# A lower bound for every wave function made of electron pairs in fixed orbitals: two Zn–C σ bonds of dimethylzinc

Dimethylzinc (C₂H₆Zn, SMILES C[Zn]C, with its heavy atoms numbered from the left). Bond lengths in Å: C1–Zn, Zn–C3 2.04. We keep 4 electrons in 4 localized RHF/def2-SVP orbitals, and freeze the other 44. Filled in the mean field: 1 = σ(C1–Zn), 2 = σ(Zn–C3). Empty: 3 = σ*(C1–Zn), 4 = σ*(Zn–C3).

H = Σ h_pq E_pq + ½ Σ (pq|rs) (E_pq E_rs − δ_qr E_ps), where E_pq = a†_p↑ a_q↑ + a†_p↓ a_q↓. It is defined by these rounded integrals, in millihartree, with h_pq = h_qp and (pq|rs) = (qp|rs) = (rs|pq). Any others are zero.
h11 = −1378, h22 = −1378, h33 = −771, h44 = −771, h12 = −31, h13 = −29, h14 = −5, h23 = 5, h24 = 29, h34 = 180
(11|11) = 527, (11|22) = 199, (11|33) = 442, (11|44) = 215, (22|22) = 527, (22|33) = 215, (22|44) = 442, (33|33) = 402, (33|44) = 223, (44|44) = 402
(12|12) = 3, (13|13) = 101, (14|14) = 10, (23|23) = 10, (24|24) = 101, (34|34) = 3
(11|12) = −7, (11|13) = 85, (11|14) = −40, (11|23) = −29, (11|24) = 29, (11|34) = −6, (22|12) = −7, (22|13) = −29, (22|14) = 29, (22|23) = 40, (22|24) = −85, (22|34) = −6, (33|12) = −4, (33|13) = 68, (33|14) = −24, (33|23) = −22, (33|24) = 26, (33|34) = −7, (44|12) = −4, (44|13) = −26, (44|14) = 22, (44|23) = 24, (44|24) = −68, (44|34) = −7
(12|13) = −12, (12|14) = 1, (12|23) = −1, (12|24) = 12, (12|34) = −1, (13|14) = −13, (13|23) = −7, (13|24) = −5, (13|34) = 1, (14|23) = 6, (14|24) = −7, (14|34) = −1, (23|24) = −13, (23|34) = 1, (24|34) = −1

Proved bounds are rounded outwards, the gaps between them come from the printed numbers, and a number after “at most” is rounded up. Means, estimates and other approximate numbers below are rounded one at a time, so a list of them can miss its exact total in the last digit, and one that shows as zero may just be small.

Let E be the lowest energy of 4 electrons among states in which each of these orbitals is either empty or doubly occupied (seniority zero). They include perfect pairing, the antisymmetrized geminal power and pair coupled cluster in these orbitals, so a lower bound on E limits the expectation value of H in any of those wave functions.

## Pairs as hard-core bosons

Let b_p = a_p↓ a_p↑ and N_p = b_p†b_p, which is 0 or 1. The b of different orbitals commute, and b_p b_p† = 1 − N_p. On these states
H = Σ_p (2 h_pp + (pp|pp)) N_p + Σ_{p<q} (4 (pp|qq) − 2 K_pq) N_p N_q + Σ_{p<q} K_pq (b_p†b_q + b_q†b_p),
with K_pq = (pq|pq). Count departures from the mean-field state Φ by x_i = 1 − N_i for its filled orbitals and x_a = N_a for its empty ones. Then the first two sums are
D = −3668 + 1439 x1 + 1439 x2 + 1266 x3 + 1266 x4 + 790 x1x2 − 1566 x1x3 − 840 x1x4 − 840 x2x3 − 1566 x2x4 + 886 x3x4

## A trial state

Moving a pair from i to a raises D by some Δ. If that were the only excitation, it would have the amplitude −t, with t = K/(Δ/2 + √(Δ²/4 + K²)), and would lower the energy by K t. These are the main ones.

| i → a | K | Δ | t | K t |
| --- | --- | --- | --- | --- |
| 1 → 3 | 101 | 1139 | 0.088 | 8.9 |
| 1 → 4 | 10 | 1865 | 0.005 | 0.1 |
| 2 → 3 | 10 | 1865 | 0.005 | 0.1 |
| 2 → 4 | 101 | 1139 | 0.088 | 8.9 |

Tuning the amplitudes numerically for the lowest energy gives
ψ = exp(−0.09 b3†b1 − 0.01 b4†b1 − 0.01 b3†b2 − 0.09 b4†b2) Φ.
Summing exactly over its 6 configurations gives ⟨x⟩ ≈ (0.008, 0.008, 0.008, 0.008). D has the mean −3649.3 and the hops −36.4, both rounded up, so E ≤ −3685.7.

## A nearly linear bound on D

The squares will need a positive multiple of each x, so first get rid of most of D's products. They are large, but they are nearly those of the square of the total charge. With y_i = −x_i and y_a = x_a, the sum Σ y is zero, so we may subtract (Σ λ_p y_p)(Σ y). That takes λ_p + λ_q from the coefficient of each y_p y_q, and λ_p from that of x_p, as x² = x. If every y_p y_q had the same coefficient, taking each λ to be half of it would remove them all. In general we tune the λ numerically for the best final bound, together with the bounds on the products that remain. That tuning allows the square of any combination of the b, or of the b†, and not only the simpler squares in the next section. Tuning the λ, with general squares and nothing rounded, reaches a lower bound of about −3686.0 (computed, not proved). With
λ = (396, 396, 444, 444),
D = −3668 + 1043 x1 + 1043 x2 + 822 x3 + 822 x4 − 2 x1x2 − 726 x1x3 − 726 x2x4 − 2 x3x4
Drop the positive products. Bound each negative one by its own x, using x_p (1 − x_q) ≥ 0:
−2 x1x2 ≥ −2 x2, −726 x1x3 ≥ −363 x1 − 363 x3, −726 x2x4 ≥ −363 x2 − 363 x4, −2 x3x4 ≥ −2 x3
That leaves
D ≥ −3668 + 680 x1 + 678 x2 + 457 x3 + 459 x4

## Squares that vanish to first order

To first order in its amplitudes, a state like ψ is annihilated by B_i = b_i† + Σ_a t_ia b_a† and by B_a = b_a + Σ_i t_ia b_i. Subtract Σ z_p B_p†B_p from H. That removes the hop between i and a exactly if t_ia = K_ia/(z_i + z_a). The squares of the B also contain z_p x_p + r_p (1 − x_p), where r_p = Σ_q z_q t_pq², which we round up, and the r are what lowers the bound. A hop c between two filled or two empty orbitals becomes a square when |c| (x_p + x_q) is added, so that is taken from the x too. The z should be as large as all this allows. Subtracting μ Σ y trades the filled orbitals' coefficients against the empty ones'. The numerically tuned value μ = −111 leaves room for
z = (571, 569, 570, 572)
B1 = b1† + (101/1141) b3† + (10/1143) b4†
B2 = b2† + (10/1139) b3† + (101/1141) b4†
B3 = b3 + (101/1141) b1 + (10/1139) b2
B4 = b4 + (10/1143) b1 + (101/1141) b2

The squares' cross terms also change the hops between two filled or two empty orbitals, to c = K_pq − Σ_s z_s t_ps t_qs. The table below adds up their unrounded sizes for each orbital, and rounds up. The c are about
2.1 for 1–2, 2.1 for 3–4

| orbital | coefficient of x, with μ | z | r | sizes of its leftover hops | what is left |
| --- | --- | --- | --- | --- | --- |
| 1 | 569 | 571 | 4.52 | 2.2 | 0.32 |
| 2 | 567 | 569 | 4.53 | 2.2 | 0.33 |
| 3 | 568 | 570 | 4.52 | 2.2 | 0.32 |
| 4 | 570 | 572 | 4.51 | 2.2 | 0.31 |

No leftover is negative. Hence E ≥ −3668 − 4.52 − 4.53 − 4.52 − 4.51 = −3686.08.

The lower bound is at most 0.4 below the upper bound. Evaluating each nonnegative part in ψ shows where that slack lies.

| part | slack |
| --- | --- |
| the squares for the filled orbitals | 0.0 |
| the squares for the empty orbitals | 0.0 |
| the squares for the leftover hops | 0.1 |
| the products that were dropped or bounded | 0.2 |
| the leftover terms in x, and rounding | 0.0 |
| rounding of the total and of the rows above | 0.1 |

We also tried paying for the hops 1–2 and 3–4 with squares of B_p + B_q, for an estimated gain of up to 0.11. But rounding the new amplitudes left small hops that cost about 0.08, and in all the bound didn't rise, so we stay with the simpler proof.

## Testing a natural-orbital functional

Piris's functional PNOF7 prescribes the means of x_p x_q and b_p†b_q directly, without a wave function. Pair the orbitals as 1–3 and 2–4, and let φ_p = √(⟨x_p⟩(1 − ⟨x_p⟩)). The two orbitals of a pair are excited together, with ⟨b_i†b_a⟩ = −φ_i. Orbitals of different pairs are excited independently, and yet have ⟨b_p†b_q⟩ = −φ_p φ_q. With ⟨x⟩ = 0.008 and 0.008 for the pairs, which is near its minimum, and 0 for any other orbital, its energy is about −3686.2. That is very close to the proved bound, so we draw no conclusion from it.

## Is the true ground state paired?

Now allow any state, and let E′ be the lowest energy of all. Diagonalizing numerically gives E′ ≈ −3689.44. That is below the lower bound on E, which suggests that the answer is no, but isn't a proof.

H is small enough to diagonalize numerically, so we use the ground state and its energy to choose a short trial state, allowing up to six configurations and 20 determinants in all. For an upper bound, mix these configurations, where |20↑↓⟩ means a†_1↑ a†_1↓ a†_3↑ a†_4↓ acting on the vacuum, and so on:
φ1 = |2200⟩
φ2 = |2002⟩ + |0220⟩
φ3 = |20↑↓⟩ − |20↓↑⟩ + |02↑↓⟩ − |02↓↑⟩
φ4 = |↑↓20⟩ − |↓↑20⟩ + |↑↓02⟩ − |↓↑02⟩
The determinant |2200⟩ has the energy −2·1378 − 2·1378 + 527 + 527 + 4·199 − 2·3 = −3668. By the Slater–Condon rules, the lower triangle of ⟨φi|H + 3668|φj⟩ is
φ1: 0
φ2: 202, 2278
φ3: −52, 696, 5316
φ4: 28, −156, −20, 4720
Take ψ′ = 100 φ1 − 9 φ2 + 2 φ3 − φ4. Then ⟨ψ′|H + 3668|ψ′⟩ = −207282 and ⟨ψ′|ψ′⟩ = 10182, so E′ ≤ −3668 − 207282/10182 ≤ −3688.3.

That is below the bound on E, so every paired wave function in these orbitals misses the true energy by at least 2.2.

## Result

So, rounding outwards, −3686.1 ≤ E ≤ −3685.7 is proved for this Hamiltonian. The window is 0.4 millihartree wide, against the 17.7 by which the upper bound lies below the mean-field determinant. Diagonalizing in floating point gives E ≈ −3685.9, which isn't part of the proof.

# The same method for two Zn–C σ bonds of dimethylzinc with its Zn–C3 bond stretched to 2.40 Å

Dimethylzinc (C₂H₆Zn, SMILES C[Zn]C, with its heavy atoms numbered from the left), with its Zn–C3 bond stretched from 2.04 to 2.40 Å. Bond lengths in Å: C1–Zn 2.04. We keep 4 electrons in 4 localized RHF/def2-SVP orbitals, and freeze the other 44. Filled in the mean field: 1 = σ(C1–Zn), 2 = σ(Zn–C3). Empty: 3 = σ*(C1–Zn), 4 = σ*(Zn–C3).

H = Σ h_pq E_pq + ½ Σ (pq|rs) (E_pq E_rs − δ_qr E_ps), where E_pq = a†_p↑ a_q↑ + a†_p↓ a_q↓. It is defined by these rounded integrals, in millihartree, with h_pq = h_qp and (pq|rs) = (qp|rs) = (rs|pq). Any others are zero.
h11 = −1359, h22 = −1246, h33 = −676, h44 = −902, h12 = −23, h13 = −32, h14 = 10, h23 = 13, h24 = 10, h34 = 113
(11|11) = 522, (11|22) = 187, (11|33) = 418, (11|44) = 232, (22|22) = 482, (22|33) = 225, (22|44) = 404, (33|33) = 369, (33|44) = 250, (44|44) = 374
(12|12) = 4, (13|13) = 86, (14|14) = 27, (23|23) = 14, (24|24) = 106, (34|34) = 35
(11|12) = −7, (11|13) = 68, (11|14) = −67, (11|23) = −19, (11|24) = 41, (11|34) = −72, (22|12) = −8, (22|13) = −17, (22|14) = 35, (22|23) = 13, (22|24) = −86, (22|34) = 66, (33|12) = −4, (33|13) = 51, (33|14) = −40, (33|23) = −11, (33|24) = 26, (33|34) = −47, (44|12) = −4, (44|13) = −9, (44|14) = 24, (44|23) = 1, (44|24) = −58, (44|34) = 41
(12|13) = −12, (12|14) = 5, (12|23) = 3, (12|24) = 14, (12|34) = −1, (13|14) = −37, (13|23) = −7, (13|24) = −6, (13|34) = −23, (14|23) = 6, (14|24) = −7, (14|34) = 22, (23|24) = 20, (23|34) = 6, (24|34) = −32

Let E be the lowest energy of 4 electrons among states in which each of these orbitals is either empty or doubly occupied (seniority zero).

## Pairs as hard-core bosons

On these states
H = Σ_p (2 h_pp + (pp|pp)) N_p + Σ_{p<q} (4 (pp|qq) − 2 K_pq) N_p N_q + Σ_{p<q} K_pq (b_p†b_q + b_q†b_p),
with K_pq = (pq|pq). Count departures from the mean-field state Φ by x_i = 1 − N_i for its filled orbitals and x_a = N_a for its empty ones. Then the first two sums are
D = −3466 + 1456 x1 + 1270 x2 + 1389 x3 + 848 x4 + 740 x1x2 − 1500 x1x3 − 874 x1x4 − 872 x2x3 − 1404 x2x4 + 930 x3x4

## A trial state

| i → a | K | Δ | t | K t |
| --- | --- | --- | --- | --- |
| 1 → 3 | 86 | 1345 | 0.064 | 5.5 |
| 1 → 4 | 27 | 1430 | 0.019 | 0.5 |
| 2 → 3 | 14 | 1787 | 0.008 | 0.1 |
| 2 → 4 | 106 | 714 | 0.145 | 15.4 |

Tuning the amplitudes numerically for the lowest energy gives
ψ = exp(−0.06 b3†b1 − 0.02 b4†b1 − 0.14 b4†b2) Φ.
Summing exactly over its 5 configurations gives ⟨x⟩ ≈ (0.004, 0.019, 0.004, 0.020). D has the mean −3446.9 and the hops −40.3, both rounded up, so E ≤ −3487.2.

## A nearly linear bound on D

With y_i = −x_i and y_a = x_a, the sum Σ y is zero, so we may subtract (Σ λ_p y_p)(Σ y). Tuning the λ, with general squares and nothing rounded, reaches a lower bound of about −3487.8 (computed, not proved). With
λ = (408, 357, 515, 466),
D = −3466 + 1048 x1 + 913 x2 + 874 x3 + 382 x4 − 25 x1x2 − 577 x1x3 − 581 x2x4 − 51 x3x4
Drop the positive products. Bound each negative one by its own x, using x_p (1 − x_q) ≥ 0:
−25 x1x2 ≥ −25 x1, −577 x1x3 ≥ −577 x3, −581 x2x4 ≥ −581 x2, −51 x3x4 ≥ −51 x3
That leaves
D ≥ −3466 + 1023 x1 + 332 x2 + 246 x3 + 382 x4

## Squares that vanish to first order

Subtract Σ z_p B_p†B_p from H. That removes the hop between i and a exactly if t_ia = K_ia/(z_i + z_a). The numerically tuned value μ = −61 leaves room for
z = (961, 278, 278, 417)
B1 = b1† + (86/1239) b3† + (27/1378) b4†
B2 = b2† + (14/556) b3† + (106/695) b4†
B3 = b3 + (86/1239) b1 + (14/556) b2
B4 = b4 + (27/1378) b1 + (106/695) b2

The squares' cross terms also change the hops between two filled or two empty orbitals, to c = K_pq − Σ_s z_s t_ps t_qs. The table below adds up their unrounded sizes for each orbital, and rounds up. The c are about
2.3 for 1–2, 32.6 for 3–4

| orbital | coefficient of x, with μ | z | r | sizes of its leftover hops | what is left |
| --- | --- | --- | --- | --- | --- |
| 1 | 962 | 961 | 1.5 | 2.3 | 0.2 |
| 2 | 271 | 278 | 9.88 | 2.3 | 0.58 |
| 3 | 307 | 278 | 4.81 | 32.7 | 1.11 |
| 4 | 443 | 417 | 6.84 | 32.7 | 0.14 |

No leftover is negative. Hence E ≥ −3466 − 1.5 − 9.88 − 4.81 − 6.84 = −3489.03.

The lower bound is at most 1.9 below the upper bound.

| part | slack |
| --- | --- |
| the squares for the filled orbitals | 0.3 |
| the squares for the empty orbitals | 0.3 |
| the squares for the leftover hops | 0.9 |
| the products that were dropped or bounded | 0.3 |
| the leftover terms in x, and rounding | 0.0 |
| rounding of the total and of the rows above | 0.1 |

## Putting the other hops to work

A hop K between two filled or two empty orbitals was paid for by the plain square of b_p + b_q or its adjoint, which doesn't vanish on ψ. Use the square of B_p + B_q instead. It pays for part of the main hops as well, and should win back up to about K Σ_s (t_ps + t_qs)².

| hop | K | estimated gain |
| --- | --- | --- |
| 1–2 | 4 | 0.2 |
| 3–4 | 35 | 1.4 |

Do this for 1–2 and 3–4. So subtract Σ Z_pq B_p†B_q, where the matrix Z has z on its diagonal and these K off it, and is positive definite. The amplitudes must now solve Σ_j Z_ij t_ja + Σ_b t_ib Z_ba = K_ia, and r_p = Σ t_pq Z_qs t_sp. With μ = −45, take
z = (977, 294, 293, 431)
B1 = b1† + 0.0672 b3† + 0.0171 b4†
B2 = b2† + 0.0147 b3† + 0.1454 b4†
B3 = b3 + 0.0672 b1 + 0.0147 b2
B4 = b4 + 0.0171 b1 + 0.1454 b2

The squares' cross terms also change the hops between two filled or two empty orbitals, to c = K_pq − Z_pq − Σ t_ps Z_su t_uq. The table below adds up their unrounded sizes for each orbital, and rounds up. The c are about
−1.7 for 1–2, −1.8 for 3–4

| orbital | coefficient of x, with μ | z | r | sizes of its leftover hops | what is left |
| --- | --- | --- | --- | --- | --- |
| 1 | 978 | 977 | 1.53 | 1.8 | 0.73 |
| 2 | 287 | 294 | 9.33 | 1.8 | 0.53 |
| 3 | 291 | 293 | 4.49 | 1.8 | 0.69 |
| 4 | 427 | 431 | 6.53 | 1.8 | 0.73 |

No leftover is negative. Rounding the amplitudes leaves hops between filled and empty orbitals whose sizes add up to at most 0.03. Hence E ≥ −3466 − 1.53 − 9.33 − 4.49 − 6.53 − 0.03 = −3487.91.

The lower bound is at most 0.8 below the upper bound.

| part | slack |
| --- | --- |
| the squares for the filled orbitals | 0.1 |
| the squares for the empty orbitals | 0.1 |
| the squares for the leftover hops | 0.1 |
| the products that were dropped or bounded | 0.3 |
| the leftover terms in x, and rounding | 0.1 |
| rounding of the total and of the rows above | 0.1 |

## Testing a natural-orbital functional

Piris's functional PNOF7 prescribes the means of x_p x_q and b_p†b_q directly, without a wave function. Pair the orbitals as 1–3 and 2–4, and let φ_p = √(⟨x_p⟩(1 − ⟨x_p⟩)). With ⟨x⟩ = 0.005 and 0.023 for the pairs, which is near its minimum, and 0 for any other orbital, its energy is about −3488.5. That is below the bound, so no paired state has these means, and some part of the proof must be negative for them.

| part | value for PNOF7 |
| --- | --- |
| the squares for the filled orbitals | −0.2 |
| the squares for the empty orbitals | −1.0 |
| the squares for the leftover hops | 0.2 |
| the products that were dropped or bounded | 0.4 |
| the leftover terms in x, and rounding | 0.1 |
| rounding of the total and of the rows above | −0.1 |

## Is the true ground state paired?

Now allow any state, and let E′ be the lowest energy of all. Diagonalizing numerically gives E′ ≈ −3493.50. That is below the lower bound on E, which suggests that the answer is no, but isn't a proof.

H is small enough to diagonalize numerically, so we use the ground state and its energy to choose a short trial state, allowing up to six configurations and 20 determinants in all. For an upper bound, mix these configurations, where |02↑↓⟩ means a†_2↑ a†_2↓ a†_3↑ a†_4↓ acting on the vacuum, and so on:
φ1 = |2200⟩
φ2 = |2002⟩
φ3 = |0220⟩
φ4 = |02↑↓⟩ − |02↓↑⟩
φ5 = |0202⟩
The determinant |2200⟩ has the energy −2·1359 − 2·1246 + 522 + 482 + 4·187 − 2·4 = −3466. By the Slater–Condon rules, the lower triangle of ⟨φi|H + 3466|φj⟩ is
φ1: 0
φ2: 106, 714
φ3: 86, 0, 1345
φ4: −74, 0, 356, 2602
φ5: 27, 4, 35, 532, 1430
Take ψ′ = 50 φ1 − 7 φ2 − 4 φ3 + 2 φ4 − 2 φ5. Then ⟨ψ′|H + 3466|ψ′⟩ = −65446 and ⟨ψ′|ψ′⟩ = 2577, so E′ ≤ −3466 − 65446/2577 ≤ −3491.3.

That is below the bound on E, so every paired wave function in these orbitals misses the true energy by at least 3.3.

## Result

So, rounding outwards, −3488.0 ≤ E ≤ −3487.2 is proved for this Hamiltonian. The window is 0.8 millihartree wide, against the 21.2 by which the upper bound lies below the mean-field determinant. Diagonalizing in floating point gives E ≈ −3487.3, which isn't part of the proof.

# The same method for 4 electrons in 4 orbitals of dimethylzinc with its Zn–C3 bond stretched to 5.00 Å

Dimethylzinc (C₂H₆Zn, SMILES C[Zn]C, with its heavy atoms numbered from the left), with its Zn–C3 bond stretched from 2.04 to 5.00 Å. Bond lengths in Å: C1–Zn 2.04. We keep 4 electrons in 4 localized RHF/def2-SVP orbitals, and freeze the other 44. Filled in the mean field: 1 = σ(C1–Zn), 2 = σ(Zn–C3). Empty: 3 = p(Zn), 4 = σ*(C1–Zn–C3).

H = Σ h_pq E_pq + ½ Σ (pq|rs) (E_pq E_rs − δ_qr E_ps), where E_pq = a†_p↑ a_q↑ + a†_p↓ a_q↓. It is defined by these rounded integrals, in millihartree, with h_pq = h_qp and (pq|rs) = (qp|rs) = (rs|pq). Any others are zero.
h11 = −1281, h22 = −833, h33 = −615, h44 = −841, h12 = −15, h13 = 5, h14 = −62, h23 = −22, h24 = 51, h34 = −55
(11|11) = 501, (11|22) = 146, (11|33) = 311, (11|44) = 320, (22|22) = 322, (22|33) = 207, (22|44) = 228, (33|33) = 289, (33|44) = 265, (44|44) = 284
(12|12) = 10, (13|13) = 39, (14|14) = 81, (23|23) = 49, (24|24) = 101, (34|34) = 78
(11|12) = −12, (11|13) = −7, (11|14) = 100, (11|23) = −3, (11|24) = −79, (11|34) = −122, (22|12) = −11, (22|13) = −7, (22|14) = −28, (22|23) = 39, (22|24) = 88, (22|34) = 64, (33|12) = 5, (33|13) = −1, (33|14) = 16, (33|23) = −24, (33|24) = −42, (33|34) = −23, (44|12) = −9, (44|13) = −17, (44|14) = 39, (44|23) = 14, (44|24) = −6, (44|34) = −33
(12|13) = 10, (12|14) = −19, (12|23) = −16, (12|24) = −19, (12|34) = 5, (13|14) = −40, (13|23) = −5, (13|24) = −6, (13|34) = 6, (14|23) = 10, (14|24) = −15, (14|34) = −55, (23|24) = 57, (23|34) = 1, (24|34) = 49

Let E be the lowest energy of 4 electrons among states in which each of these orbitals is either empty or doubly occupied (seniority zero).

## Pairs as hard-core bosons

On these states
H = Σ_p (2 h_pp + (pp|pp)) N_p + Σ_{p<q} (4 (pp|qq) − 2 K_pq) N_p N_q + Σ_{p<q} K_pq (b_p†b_q + b_q†b_p),
with K_pq = (pq|pq). Count departures from the mean-field state Φ by x_i = 1 − N_i for its filled orbitals and x_a = N_a for its empty ones. Then the first two sums are
D = −2841 + 1497 x1 + 780 x2 + 955 x3 + 430 x4 + 564 x1x2 − 1166 x1x3 − 1118 x1x4 − 730 x2x3 − 710 x2x4 + 904 x3x4

## A trial state

| i → a | K | Δ | t | K t |
| --- | --- | --- | --- | --- |
| 1 → 3 | 39 | 1286 | 0.030 | 1.2 |
| 1 → 4 | 81 | 809 | 0.099 | 8.0 |
| 2 → 3 | 49 | 1005 | 0.049 | 2.4 |
| 2 → 4 | 101 | 500 | 0.194 | 19.6 |

Tuning the amplitudes numerically for the lowest energy gives
ψ = exp(−0.03 b3†b1 − 0.09 b4†b1 − 0.03 b3†b2 − 0.19 b4†b2) Φ.
Summing exactly over its 6 configurations gives ⟨x⟩ ≈ (0.009, 0.035, 0.002, 0.042). D has the mean −2815.4 and the hops −54.3, both rounded up, so E ≤ −2869.7.

## A nearly linear bound on D

With y_i = −x_i and y_a = x_a, the sum Σ y is zero, so we may subtract (Σ λ_p y_p)(Σ y). Tuning the λ, with general squares and nothing rounded, reaches a lower bound of about −2871.3 (computed, not proved). With
λ = (493, 71, 659, 625),
D = −2841 + 1004 x1 + 709 x2 + 296 x3 − 195 x4 − 14 x1x3 − 14 x2x4 − 380 x3x4
Drop the positive products. Bound each negative one by its own x, using x_p (1 − x_q) ≥ 0:
−14 x1x3 ≥ −14 x3, −14 x2x4 ≥ −14 x2, −380 x3x4 ≥ −380 x3
That leaves
D ≥ −2841 + 1004 x1 + 695 x2 − 98 x3 − 195 x4

## Squares that vanish to first order

Subtract Σ z_p B_p†B_p from H. That removes the hop between i and a exactly if t_ia = K_ia/(z_i + z_a). The numerically tuned value μ = −477 leaves room for
z = (526, 228, 311, 228)
B1 = b1† + (39/837) b3† + (81/754) b4†
B2 = b2† + (49/539) b3† + (101/456) b4†
B3 = b3 + (39/837) b1 + (49/539) b2
B4 = b4 + (81/754) b1 + (101/456) b2

The squares' cross terms also change the hops between two filled or two empty orbitals, to c = K_pq − Σ_s z_s t_ps t_qs. The table below adds up their unrounded sizes for each orbital, and rounds up. The c are about
3.3 for 1–2, 70.8 for 3–4

| orbital | coefficient of x, with μ | z | r | sizes of its leftover hops | what is left |
| --- | --- | --- | --- | --- | --- |
| 1 | 527 | 526 | 3.31 | 3.3 | 1.01 |
| 2 | 218 | 228 | 13.76 | 3.3 | 0.46 |
| 3 | 379 | 311 | 3.03 | 70.8 | 0.23 |
| 4 | 282 | 228 | 17.26 | 70.8 | 0.46 |

No leftover is negative. Hence E ≥ −2841 − 3.31 − 13.76 − 3.03 − 17.26 = −2878.36.

The lower bound is at most 8.7 below the upper bound.

| part | slack |
| --- | --- |
| the squares for the filled orbitals | 1.5 |
| the squares for the empty orbitals | 1.8 |
| the squares for the leftover hops | 4.5 |
| the products that were dropped or bounded | 0.7 |
| the leftover terms in x, and rounding | 0.1 |
| rounding of the total and of the rows above | 0.1 |

## Putting the other hops to work

A hop K between two filled or two empty orbitals was paid for by the plain square of b_p + b_q or its adjoint, which doesn't vanish on ψ. Use the square of B_p + B_q instead.

| hop | K | estimated gain |
| --- | --- | --- |
| 1–2 | 10 | 1.3 |
| 3–4 | 78 | 9.5 |

Do this for 1–2 and 3–4. So subtract Σ Z_pq B_p†B_q, where the matrix Z has z on its diagonal and these K off it, and is positive definite. The amplitudes must now solve Σ_j Z_ij t_ja + Σ_b t_ib Z_ba = K_ia, and r_p = Σ t_pq Z_qs t_sp. With μ = −444, take
z = (556, 256, 342, 258)
B1 = b1† + 0.0346 b3† + 0.0939 b4†
B2 = b2† + 0.0571 b3† + 0.186 b4†
B3 = b3 + 0.0346 b1 + 0.0571 b2
B4 = b4 + 0.0939 b1 + 0.186 b2

The squares' cross terms also change the hops between two filled or two empty orbitals, to c = K_pq − Z_pq − Σ t_ps Z_su t_uq. The table below adds up their unrounded sizes for each orbital, and rounds up. The c are about
−6.1 for 1–2, −4.6 for 3–4

| orbital | coefficient of x, with μ | z | r | sizes of its leftover hops | what is left |
| --- | --- | --- | --- | --- | --- |
| 1 | 560 | 556 | 3.2 | 6.2 | 1 |
| 2 | 251 | 256 | 11.7 | 6.2 | 0.5 |
| 3 | 346 | 342 | 1.54 | 4.7 | 0.84 |
| 4 | 249 | 258 | 14.11 | 4.7 | 0.41 |

No leftover is negative. Rounding the amplitudes leaves hops between filled and empty orbitals whose sizes add up to at most 0.05. Hence E ≥ −2841 − 3.2 − 11.7 − 1.54 − 14.11 − 0.05 = −2871.6.

The lower bound is at most 1.9 below the upper bound.

| part | slack |
| --- | --- |
| the squares for the filled orbitals | 0.3 |
| the squares for the empty orbitals | 0.6 |
| the squares for the leftover hops | 0.2 |
| the products that were dropped or bounded | 0.7 |
| the leftover terms in x, and rounding | 0.1 |

## Is the true ground state paired?

Now allow any state, and let E′ be the lowest energy of all. Diagonalizing numerically gives E′ ≈ −2940.69. That is below the lower bound on E, which suggests that the answer is no, but isn't a proof.

H is small enough to diagonalize numerically, so we use the ground state and its energy to choose a short trial state, allowing up to six configurations and 20 determinants in all. For an upper bound, mix these configurations, where |20↑↓⟩ means a†_1↑ a†_1↓ a†_3↑ a†_4↓ acting on the vacuum, and so on:
φ1 = |2200⟩
φ2 = |2002⟩
φ3 = |20↑↓⟩ − |20↓↑⟩
φ4 = |2020⟩
The determinant |2200⟩ has the energy −2·1281 − 2·833 + 501 + 322 + 4·146 − 2·10 = −2841. By the Slater–Condon rules, the lower triangle of ⟨φi|H + 2841|φj⟩ is
φ1: 0
φ2: 101, 500
φ3: 114, −584, 1618
φ4: 49, 78, −564, 1005
Take ψ′ = 10 φ1 − 4 φ2 − 2 φ3 − φ4. Then ⟨ψ′|H + 2841|ψ′⟩ = −9119 and ⟨ψ′|ψ′⟩ = 125, so E′ ≤ −2841 − 9119/125 ≤ −2913.9.

That is below the bound on E, so every paired wave function in these orbitals misses the true energy by at least 42.3.

## Result

So −2871.6 ≤ E ≤ −2869.7 is proved for this Hamiltonian. The window is 1.9 millihartree wide, against the 28.7 by which the upper bound lies below the mean-field determinant. Diagonalizing in floating point gives E ≈ −2869.9, which isn't part of the proof.